A lower bound worked in full for HSiF⁺, (3e, 3o)

The model geometry is Cs, with these bond lengths in Å: Si–F 1.57; Si–H 1.52. Angle: H–Si–F 114°. H is the Coulomb Hamiltonian of 3 electrons in the 3 natural orbitals of a ²A′ CASSCF/cc-pVDZ solution, with 10 inner orbitals (9 a′, 1 a″) kept full.

Orbitals (Cs labels; main atomic weights; outer means beyond the valence shells):
1 (a″): F 2pπ
2 (a′): on Si; Si 3p 52%, Si 3s 34%
3 (a″): partly outer F p

With E_pq = Σ_σ a†_pσ a_qσ, and leaving out the constant energy of the nuclei and inner orbitals, H = Σ h_pq E_pq + ½ Σ (pq|rs)(E_pq E_rs − δ_qr E_ps). The integrals below, rounded to whole millihartrees (mEh), define this finite model, whose lower bounds say nothing about the continuum. Those not related to them by permutation symmetry are zero.
h₁₁ = −2022, h₂₂ = −1256, h₃₃ = −819, h₁₃ = 251
(11|11) = 816, (22|22) = 450, (33|33) = 587, (11|22) = 275, (11|33) = 663, (22|33) = 292
(12|12) = 3, (13|13) = 182, (23|23) = 10
(11|13) = −245, (12|23) = 2, (13|22) = 2, (13|33) = −173

Enclose its lowest doublet energy E by a trial state and a certificate short enough to check.

Energy bounds are rounded outwards (lower ones down, upper ones up), and floors on eigenvalues and the certificate's constant are rounded down. Gaps come from the printed energies.

The determinant Φ with occupations |210⟩ has E₀ = 2h₁₁ + h₂₂ + (11|11) + 2(11|22) − (12|12) = −3937. These orthogonal functions have its spin:
E₃₁²Φ/2, with coupling to Φ (13|13) = 182, lies −2h₁₁ + 2h₃₃ − (11|11) + (33|33) − 2(11|22) + 2(22|33) + (12|12) − (23|23) = 2204 above it
On Φ and these, H − E₀ has the lower triangle [0; 182, 2204]. The coefficients 1, −0.08 give E ≤ −3937 − 15.0144/1.0064 ≤ −3951.91. Full CI, which is numerically exact, gives E ≤ −3951.936, so the correlation energy E₀ − E is 14.936 mEh.

On 3 electrons, H is a sum over pairs of K = (h + h′)/2 + v, where h and h′ act on the pair's two electrons and v is their repulsion. A doublet has on average 1.5 singlet and 1.5 triplet pairs. Each costs at least K's lowest eigenvalue for its spin (the D condition). The normalized pair 11 has 2×(−2022)/2 + 816 = −1206.0, and 12 has (−2022 − 1256)/2 + 275 ± 3. Here are K's blocks, as rounded lower triangles, each with a floor on its eigenvalues that was proved by exact elimination.
Singlet 11, 13, 22, 33: [−1206.0; −169.0, −575.5; 3.0, 2.8, −806.0; 182.0, −67.2, 10.0, −232.0] ≥ −1273.5
Singlet 12, 23: [−1361.0; 129.5, −735.5] ≥ −1386.8
Triplet 12, 23: [−1367.0; −125.5, −755.5] ≥ −1391.8
Triplet 13: −939.5
So E ≥ −1.5×1386.8 − 1.5×1391.8 = −4167.9, a gap of 1446% of the correlation energy.

Holes give the Q condition. The full shell has the Fock elements F₁₁ = −2022 + 816 + 2×275 − 3 + 2×663 − 182 = 485, F₂₂ = −1256 + 450 + 2×275 − 3 + 2×292 − 10 = 315, F₃₃ = −819 + 587 + 2×663 − 182 + 2×292 − 10 = 1486 and F₁₃ = −165, and the energy tr(h + F) = −1811. Its 3 holes have −F for h and the same repulsion, and form 1.5 singlet and 1.5 triplet pairs.
Singlet 11, 13, 22, 33: [331.0; −229.8, −140.5; 3.0, 2.8, 135.0; 182.0, −128.0, 10.0, −899.0] ≥ −937.2
Singlet 12, 23: [−122.0; 86.5, −598.5] ≥ −613.8
Triplet 12, 23: [−128.0; −82.5, −618.5] ≥ −632.1
Triplet 13: −504.5
So E ≥ −1811 − 1.5×937.2 − 1.5×632.1 ≥ −4165.0, a gap of 1427%.

Subtracting squares first does better. Let γ_pq = ⟨E_pq⟩ and Γ_pq,rs = Σ_στ ⟨a†_pσ a†_qτ a_sτ a_rσ⟩ = Γ_qp,sr = Γ_rs,pq in a real state, so that ⟨H⟩ = Σ h_pq γ_pq + ½ Σ (pr|qs) Γ_pq,rs. ‖B‖² is ⟨B†B⟩ summed over any spin components, P†_pq = a†_p↑a†_q↓ + a†_q↑a†_p↓ (one term if p = q), and σ_pq = a†_p σ a_q with Pauli's matrices.
s₁ = ‖P†₁₁ − 0.54P†₁₃ + 0.08P†₃₃‖² = 1.5896 − 1.2916γ₁₁ − 0.298γ₃₃ + 1.1664γ₁₃ + 0.5Γ₁₁,₁₁ + 0.2916Γ₁₃,₁₃ + 0.2916Γ₁₃,₃₁ + 0.0032Γ₃₃,₃₃ − 1.08Γ₁₁,₁₃ + 0.08Γ₁₁,₃₃ − 0.0864Γ₁₃,₃₃
s₂ = ‖σ₁₃ − 0.08σ₃₁‖² = 0.0192γ₁₁ + 3γ₃₃ − 2.0128Γ₁₃,₁₃ − 1.0064Γ₁₃,₃₁ + 0.48Γ₁₁,₃₃

In ⟨H⟩ − 426.8s₁ − 263.3s₂, these coefficients change:
constant: −1.5896×426.8 ≥ −678.45
γ₁₁: −2022 + 1.2916×426.8 − 0.0192×263.3 ≈ −1475.8
γ₃₃: −819 + 0.298×426.8 − 3×263.3 ≈ −1481.71
γ₁₃: 502 − 1.1664×426.8 ≈ 4.18
Γ₁₁,₁₁: 408 − 0.5×426.8 = 194.6
Γ₁₃,₁₃: 663 − 0.2916×426.8 + 2.0128×263.3 ≈ 1068.52
Γ₁₃,₃₁: 182 − 0.2916×426.8 + 1.0064×263.3 ≈ 322.53
Γ₃₃,₃₃: 293.5 − 0.0032×426.8 ≈ 292.13
Γ₁₁,₁₃: −490 + 1.08×426.8 ≈ −29.06
Γ₁₁,₃₃: 182 − 0.08×426.8 − 0.48×263.3 ≈ 21.47
Γ₁₃,₃₃: −346 + 0.0864×426.8 ≈ −309.12
Sharing each, unrounded, among its equal moments gives new integrals, and a new K.
Singlet 11, 13, 22, 33: [−1086.60; −19.07, −87.71; 3.00, 2.83, −806.00; 21.47, −217.11, 10.00, −897.45] ≥ −1089.06
Singlet 12, 23: [−1087.90; 5.05, −1066.86] ≥ −1089.05
Triplet 12, 23: [−1093.90; −1.05, −1086.86] ≥ −1094.06
Triplet 13: at least −732.78
So E ≥ −678.45 − 1.5×1089.06 − 1.5×1094.06 = −3953.13, a gap of 8.0%, and with the short trial state −3953.13 ≤ E ≤ −3951.91.

What each square buys, with the weights optimized afresh each time:
square | E ≥ with those up to it | E ≥ with all but it
s₁ | −3964.1 | −4168
s₂ | −3953.2 | −3964.1

A semidefinite program over all squares of aa, a†a† and a†a (DQG) certifies −3951.962 (a gap of 0.17%, in 0.01 s). Adding T1 and T2′, the sums of two squares of cubic operators whose three-electron terms cancel, gives −3951.937 (exact but for rounding).